Stacking of close-packed layers, with J₁, J₂, J₄ and K

An infinite stack of close-packed layers has each layer in position A, B or C, unlike the one below. Let σᵢ = +1 if the step to layer i is A→B, B→C or C→A, and −1 otherwise. The energy is the sum over i of w = −J₁σᵢ₋₁σᵢ − J₂σᵢ₋₂σᵢ − J₄σᵢ₋₄σᵢ − Kσᵢ₋₅σᵢ₋₄σᵢ₋₁σᵢ. Bound the least energy per layer, E₀, over all sequences, for (J₁, J₂, J₄, K) = (−6, 2, −3, −4), (6, −5, −3, −1) and (−4, −3, −1, −1).

Call a layer h if its two neighbours have the same position, and c otherwise. Then σ changes sign exactly at the h layers, so the letters fix every term. A sequence is a walk v → v′ on 16 states, the last four symbols, and w(x) is the cost of appending x. For any function u, u(v′) − u(v) telescopes, so E₀ ≥ min [w + u(v′) − u(v)] over all steps. Any cycle's mean cost is an upper bound, and the best u reaches the minimum mean cycle.

For (−6, 2, −3, −4), no step is cheaper than appending h to cchh, so E₀ ≥ −6 − 2 − 3 − 4 = −15. Howard's policy iteration chooses one step p from each state, at first the cheapest. It keeps the best cycle, reroutes the states that miss it, and solves u(v) = w − (cycle mean) + u(v′) along p. The next round takes the steps of least w + u(v′). The table gives each round's p, after rerouting, and its u.

v | w(c) | w(h) | p₁ | u₁ | p₂ | u₂ | p₃ | u₃ | p₄ | u₄ | p₅ | u₅
cccc | 11 | −11 | h | −40 | h | −10/3 | h | −50/3 | h | 0 | h | 0
ccch | 9 | −9 | h | −30 | h | 4 | h | −28/3 | h | 6 | h | 6
cchc | 5 | −5 | h | −32 | h | −2 | h | −2 | h | 8 | h | 8
cchh | 15 | −15 | h | −22 | h | 28/3 | h | −4 | h | 10 | h | 10
chcc | 5 | −5 | h | −26 | h | 4/3 | h | 4/3 | c | 18 | h | 14
chch | 15 | −15 | h | −28 | h | −2/3 | h | −2/3 | h | 8 | h | 8
chhc | 11 | −11 | h | −30 | h | 0 | h | 0 | h | 10 | h | 10
chhh | 9 | −9 | h | −8 | c | 62/3 | h | 22/3 | h | 20 | h | 20
hccc | 3 | −3 | h | −32 | c | 10/3 | c | −10 | c | 8 | c | 8
hcch | 1 | −1 | h | −22 | c | 8/3 | c | 8/3 | h | 14 | h | 14
hchc | −3 | 3 | c | −28 | c | 2 | c | 2 | c | 20 | h | 16
hchh | 7 | −7 | h | −14 | c | 32/3 | c | 32/3 | h | 18 | h | 18
hhcc | −3 | 3 | c | −34 | c | 4 | c | −28/3 | c | 10 | c | 10
hhch | 7 | −7 | h | −20 | h | 22/3 | h | 22/3 | h | 16 | h | 16
hhhc | 3 | −3 | h | −22 | h | 8 | h | 8 | c | 18 | c | 18
hhhh | 1 | −1 | h | 0 | c | 38/3 | c | 38/3 | c | 24 | c | 24

Gaps are relative to the full range of the energy per layer, from the minimum to the maximum mean cycle, 16.
Round 1: repeating (h) = 2H gives E₀ ≤ −1. The worst step, hhhh → hhhc, gives E₀ ≥ 1 − 22 = −21, a gap of 125%.
Round 2: repeating (hhc) = 9R gives E₀ ≤ −11/3. The worst step, chhh → hhhh, gives E₀ ≥ −9 + 38/3 − 62/3 = −17, a gap of 83%.
Round 3: repeating (hhc) = 9R gives E₀ ≤ −11/3. The worst step, hhhc → hhcc, gives E₀ ≥ 3 − 28/3 − 8 = −43/3, a gap of 67%.
Round 4: repeating (hhhhcccc) = 24R gives E₀ ≤ −5. A worst step, chcc → hcch, gives E₀ ≥ −5 + 14 − 18 = −9, a gap of 25%.
Round 5: repeating (hhhhcccc) = 24R gives E₀ ≤ −5. Take u = u₅. Then no excess Δ = w + u(v′) − u(v) + 5 is negative:

v | u | Δ(c) | Δ(h)
cccc | 0 | 16 | 0
ccch | 6 | 16 | 0
cchc | 8 | 16 | 0
cchh | 10 | 20 | 0
chcc | 14 | 4 | 0
chch | 8 | 28 | 0
chhc | 10 | 16 | 0
chhh | 20 | 12 | 0
hccc | 8 | 0 | 0
hcch | 14 | 0 | 0
hchc | 16 | 0 | 0
hchh | 18 | 4 | 0
hhcc | 10 | 0 | 12
hhch | 16 | 12 | 0
hhhc | 18 | 0 | 0
hhhh | 24 | 0 | 4

Δ vanishes along hhhh → hhhc → hhch → hchh → chhh → hhhh, which repeats (chhhh), the polytype 15R with layers ABCBCBCACACABAB, so E₀ = (3J₁ − J₂ + 3J₄ − K)/5 = −5. Other cycles, such as (ccchhhh) = 7H and (cccchhhh) = 24R, have no excess either. In all, 12 steps on 10 states lie on such cycles. The largest eigenvalue of their adjacency matrix is the root 1.1831 of x⁶ − x⁴ + x² − x − 1, whose logarithm, 0.168, is the residual entropy per layer. Now vary J₂ alone. As E₀ is concave, certificates at the crossings and limits (not shown) prove the whole table.

a ground state | E₀ | range
(ch) = 4H | 7 + J₂ | J₂ ≤ −25
(chchh) = 10H | (3J₂ − 15)/5 | −25 ≤ J₂ ≤ −10
(cchchhch) = 8H | (J₂ − 8)/2 | −10 ≤ J₂ ≤ −2
(chh) = 9R | (J₂ − 13)/3 | −2 ≤ J₂ ≤ −1/2
(chhhh) = 15R | (−23 − J₂)/5 | −1/2 ≤ J₂ ≤ 2
(cccchhhh) = 24R | (−8 − J₂)/2 | 2 ≤ J₂ ≤ 10
(h) = 2H | 1 − J₂ | J₂ ≥ 10

For (6, −5, −3, −1), no step is cheaper than appending c to hcch, so E₀ ≥ −6 − 5 − 3 − 1 = −15.

v | w(c) | w(h) | p₁ | u₁
cccc | 3 | −3 | h | 2
ccch | −13 | 13 | c | 0
cchc | −3 | 3 | c | 8
cchh | −7 | 7 | c | 2
chcc | −3 | 3 | c | 6
chch | −7 | 7 | c | 4
chhc | 3 | −3 | h | 4
chhh | −13 | 13 | c | −2
hccc | 1 | −1 | h | 4
hcch | −15 | 15 | c | −2
hchc | −5 | 5 | c | 6
hchh | −9 | 9 | c | 0
hhcc | −5 | 5 | c | 4
hhch | −9 | 9 | c | 2
hhhc | 1 | −1 | h | 6
hhhh | −15 | 15 | c | −4

Round 1: repeating (ccch) = 8H gives E₀ ≤ −5. Take u = u₁. Then no excess Δ = w + u(v′) − u(v) + 5 is negative:

v | u | Δ(c) | Δ(h)
cccc | 2 | 8 | 0
ccch | 0 | 0 | 20
cchc | 8 | 0 | 4
cchh | 2 | 0 | 8
chcc | 6 | 0 | 0
chch | 4 | 0 | 8
chhc | 4 | 8 | 0
chhh | −2 | 0 | 16
hccc | 4 | 4 | 0
hcch | −2 | 0 | 24
hchc | 6 | 0 | 8
hchh | 0 | 0 | 12
hhcc | 4 | 0 | 4
hhch | 2 | 0 | 12
hhhc | 6 | 4 | 0
hhhh | −4 | 0 | 20

Δ vanishes along hcch → cchc → chcc → hcch, which repeats (cch), the polytype 6H with layers ABCACB, so E₀ = (J₂ + J₄ + K − J₁)/3 = −5. Other cycles, such as (ccch) = 8H, have no excess either. In all, 6 steps on 5 states lie on such cycles. The largest eigenvalue of their adjacency matrix is the root 1.2207 of x⁴ − x − 1, whose logarithm, 0.199, is the residual entropy per layer. Now vary J₂ alone.

a ground state | E₀ | range
(ch) = 4H | 4 + J₂ | J₂ ≤ −13
(cchch) = 15R | (3J₂ − 6)/5 | −13 ≤ J₂ ≤ −8
(cch) = 6H | (J₂ − 10)/3 | −8 ≤ J₂ ≤ −5
(ccch) = 8H | −5 | −5 ≤ J₂ ≤ −1
(cccch) = 10H | (−26 − J₂)/5 | −1 ≤ J₂ ≤ 4
(c) = 3C | −2 − J₂ | J₂ ≥ 4

For (−4, −3, −1, −1), no step is cheaper than appending h to cccc, so E₀ ≥ −4 − 3 − 1 − 1 = −9.

v | w(c) | w(h) | p₁ | u₁ | p₂ | u₂
cccc | 9 | −9 | h | −32/5 | h | −6
ccch | 1 | −1 | h | 2/5 | c | 0
cchc | 7 | −7 | h | −22/5 | h | −4
cchh | 3 | −3 | h | −4/5 | h | 2
chcc | 7 | −7 | h | −8 | h | −6
chch | 3 | −3 | h | 2/5 | h | 0
chhc | 9 | −9 | h | −22/5 | h | −4
chhh | 1 | −1 | h | 0 | h | 2
hccc | 7 | −7 | h | −22/5 | h | −4
hcch | −1 | 1 | c | −16/5 | c | −2
hchc | 5 | −5 | h | −12/5 | h | −2
hchh | 1 | −1 | h | 6/5 | c | 0
hhcc | 5 | −5 | h | −6 | h | −4
hhch | 1 | −1 | h | 12/5 | c | 2
hhhc | 7 | −7 | h | −12/5 | h | −2
hhhh | −1 | 1 | c | −6/5 | c | 0

Gaps are relative to the full range, 12.
Round 1: repeating (hchhh) = 15R gives E₀ ≤ −11/5. The worst step, hchh → chhc, gives E₀ ≥ 1 − 22/5 − 6/5 = −23/5, a gap of 20%.
Round 2: repeating (hchch) = 10H gives E₀ ≤ −3. Take u = u₂. Then no excess Δ = w + u(v′) − u(v) + 3 is negative:

v | u | Δ(c) | Δ(h)
cccc | −6 | 12 | 0
ccch | 0 | 0 | 4
cchc | −4 | 8 | 0
cchh | 2 | 0 | 0
chcc | −6 | 12 | 0
chch | 0 | 4 | 0
chhc | −4 | 12 | 0
chhh | 2 | 0 | 0
hccc | −4 | 8 | 0
hcch | −2 | 0 | 8
hchc | −2 | 4 | 0
hchh | 0 | 0 | 4
hhcc | −4 | 8 | 0
hhch | 2 | 0 | 0
hhhc | −2 | 8 | 0
hhhh | 0 | 0 | 4

Δ vanishes along hchh → chhc → hhch → hchh, which repeats (chh), the polytype 9R with layers ABCBCACAB, so E₀ = (J₁ + J₂ + J₄ + K)/3 = −3. Other cycles, such as (chchh) = 10H, have no excess either. In all, 6 steps on 5 states lie on such cycles. The largest eigenvalue of their adjacency matrix is the root 1.1939 of x⁵ − x² − 1, whose logarithm, 0.177, is the residual entropy per layer. Now vary J₄ alone.

a ground state | E₀ | range
(chhh) = 8H | J₄ − 1 | J₄ ≤ −5/2
(chh) = 9R | (J₄ − 8)/3 | −5/2 ≤ J₄ ≤ −1
(chchh) = 10H | (−16 − J₄)/5 | −1 ≤ J₄ ≤ 3/2
(ch) = 4H | −2 − J₄ | J₄ ≥ 3/2